Bottom of the lowest band, from local energies, in a body-centred cubic lattice with space group I4̄3m

A particle in the infinite continuum has H = −∇² + V, where

V = −1.5 C₁ + 2.5 C₂
C₁ = cos(x + y) + cos(x − y) + cyclic
C₂ = sin 2x sin y sin z + cyclic

Lengths are in units of a/2π and energies of (2πħ/a)²/2m, for a cube of side a. Reciprocal vectors G = (h, j, l) have integer entries with h + j + l even, and |G|² = h² + j² + l². Bound the least energy E₀, which is measured from V's mean. “+ cyclic” adds the two images, under x → y → z → x, of all the terms before it in its sum.

Bounds are rounded outwards (lower ones down, upper ones up). Percentages come from the printed numbers.

Term by term V ≥ −(1.5×6 + 2.5×3) = −16.5, and subdividing the cell proves V ≥ v = −9.01. To improve on E₀ ≥ −9.01, write H = (∇ + ∇S)†·(∇ + ∇S) + ε, with S real and periodic. Here ε = V + ∇²S − |∇S|² is the local energy of exp(−S). The first term is nonnegative and annihilates exp(−S), so min ε ≤ E₀ ≤ max ε (Barta).

Build S from C₁ and C₂. Each symmetrized wave C below has −∇²C = tC, so its coefficient in ∇Cᵢ·∇Cⱼ is that in CᵢCⱼ times (tᵢ + tⱼ − t)/2.

wave | t | size at most
C₁ | 2 | 6
C₂ | 6 | 3
C₃ = cos 2x + cos 2y + cos 2z | 4 | 3
C₄ = cos 2x cos y cos z + cyclic | 6 | 3
C₅ = cos(2x + 2y) + cos(2x − 2y) + cyclic | 8 | 6
C₆ = cos 3x cos y + cos 3x cos z + cyclic | 10 | 6
C₇ = sin 2x sin 2y sin 2z | 12 | 1
C₈ = cos 3x cos 2y cos z + cos 3x cos y cos 2z + cyclic | 14 | 6
C₉ = sin 3x sin 2y sin z + sin 3x sin y sin 2z + cyclic | 14 | 6
C₁₀ = cos 4x + cos 4y + cos 4z | 16 | 3
C₁₁ = cos(3x + 3y) + cos(3x − 3y) + cyclic | 18 | 6
C₁₂ = cos 4x cos 2y + cos 4x cos 2z + cyclic | 20 | 6
C₁₃ = cos 3x cos 3y cos 2z + cyclic | 22 | 3
C₁₄ = cos 4x cos 2y cos 2z + cyclic | 24 | 3

C₁² = 3 + 2 C₁ + 2 C₃ + 4 C₄ + (1/2) C₅, so |∇C₁|² = 6 + 2 C₁ − 4 C₄ − C₅
C₁C₂ = C₂ + (3/2) C₇ + (1/2) C₉, so ∇C₁·∇C₂ = C₂ − 3 C₇ − (3/2) C₉
C₂² = 3/8 + (1/8) C₁ − (1/4) C₃ − (1/4) C₄ + (1/16) C₅ − (1/4) C₆ + (1/4) C₈ − (1/8) C₁₀ + (1/8) C₁₁ + (1/8) C₁₂ − (1/4) C₁₃ − (1/8) C₁₄, so |∇C₂|² = 9/4 + (5/8) C₁ − C₃ − (3/4) C₄ + (1/8) C₅ − (1/4) C₆ − (1/4) C₈ + (1/4) C₁₀ − (3/8) C₁₁ − (1/2) C₁₂ + (5/4) C₁₃ + (3/4) C₁₄

For S = s₁C₁ + s₂C₂, ε has mean −6 s₁² − 2.25 s₂², and its terms include C₁ times −1.5 − 2 s₁ − 2 s₁² − 0.625 s₂² and C₂ times 2.5 − 6 s₂ − 2 s₁s₂.

The coefficients −0.75 and 5/12 would make ∇²S cancel V. Tuned for a term-by-term estimate, S = −0.063 C₁ + 0.3 C₂ gives
ε = −0.226314 − 1.438188 C₁ + 0.7378 C₂ + 0.09 C₃ + 0.083376 C₄ − 0.007281 C₅ + 0.0225 C₆ − 0.1134 C₇ + 0.0225 C₈ − 0.0567 C₉ − 0.0225 C₁₀ + 0.03375 C₁₁ + 0.045 C₁₂ − 0.1125 C₁₃ − 0.0675 C₁₄.
The waves add up to at most 13.210 in size, so E₀ ≥ −13.44, which is no better than v.

Tuned for the true minimum, S = −0.39 C₁ + 0.22 C₂ gives
ε = −1.0215 − 1.05445 C₁ + 1.3516 C₂ + 0.0484 C₃ + 0.6447 C₄ + 0.14605 C₅ + 0.0121 C₆ − 0.5148 C₇ + 0.0121 C₈ − 0.2574 C₉ − 0.0121 C₁₀ + 0.01815 C₁₁ + 0.0242 C₁₂ − 0.0605 C₁₃ − 0.0363 C₁₄.
Subdivision proves −4.92 ≤ ε ≤ 1.5 everywhere.

Since min ε is concave in S, it can be maximized numerically, and then proved by subdivision. The listed waves join S in order of their terms' sizes in the last ε above. The shortfall is measured from the upper end of −4.3887 ≤ E₀ ≤ −4.3886, which Ritz's method and a Schur complement give in 732 fully symmetric functions (the ground state is positive, so it has that symmetry).

waves in S | rounded coefficients of C₁, C₂ | E₀ ≥ | relative shortfall | time
C₁ and C₂ | −0.39, 0.22 | −4.905 | 12% | 1.2 s
+ C₄, C₉ | −0.47, 0.26 | −4.681 | 6.7% | 0.5 s
+ C₅, C₇, C₁₃ | −0.52, 0.29 | −4.540 | 3.4% | 0.5 s
+ C₃, C₆, C₈, C₁₀, C₁₁, C₁₂, C₁₄ | −0.60, 0.29 | −4.475 | 2.0% | 0.9 s

Add one wave to C₁ and C₂ and optimize again, for six of the twelve others. C₃ with a rounded coefficient of 0.042 gives E₀ ≥ −4.802 (removing 20% of the shortfall), C₄ with 0.067 gives −4.837 (13%), C₇ with −0.027 gives −4.850 (11%) and C₉ with −0.0047 gives −4.850 (11%). C₅ and C₁₃ each remove little or nothing.

Second-order perturbation theory gives −1.5²×3/2 − 2.5²×(3/8)/6 ≈ −3.766, which is provably too high, by about 14% of |E₀|.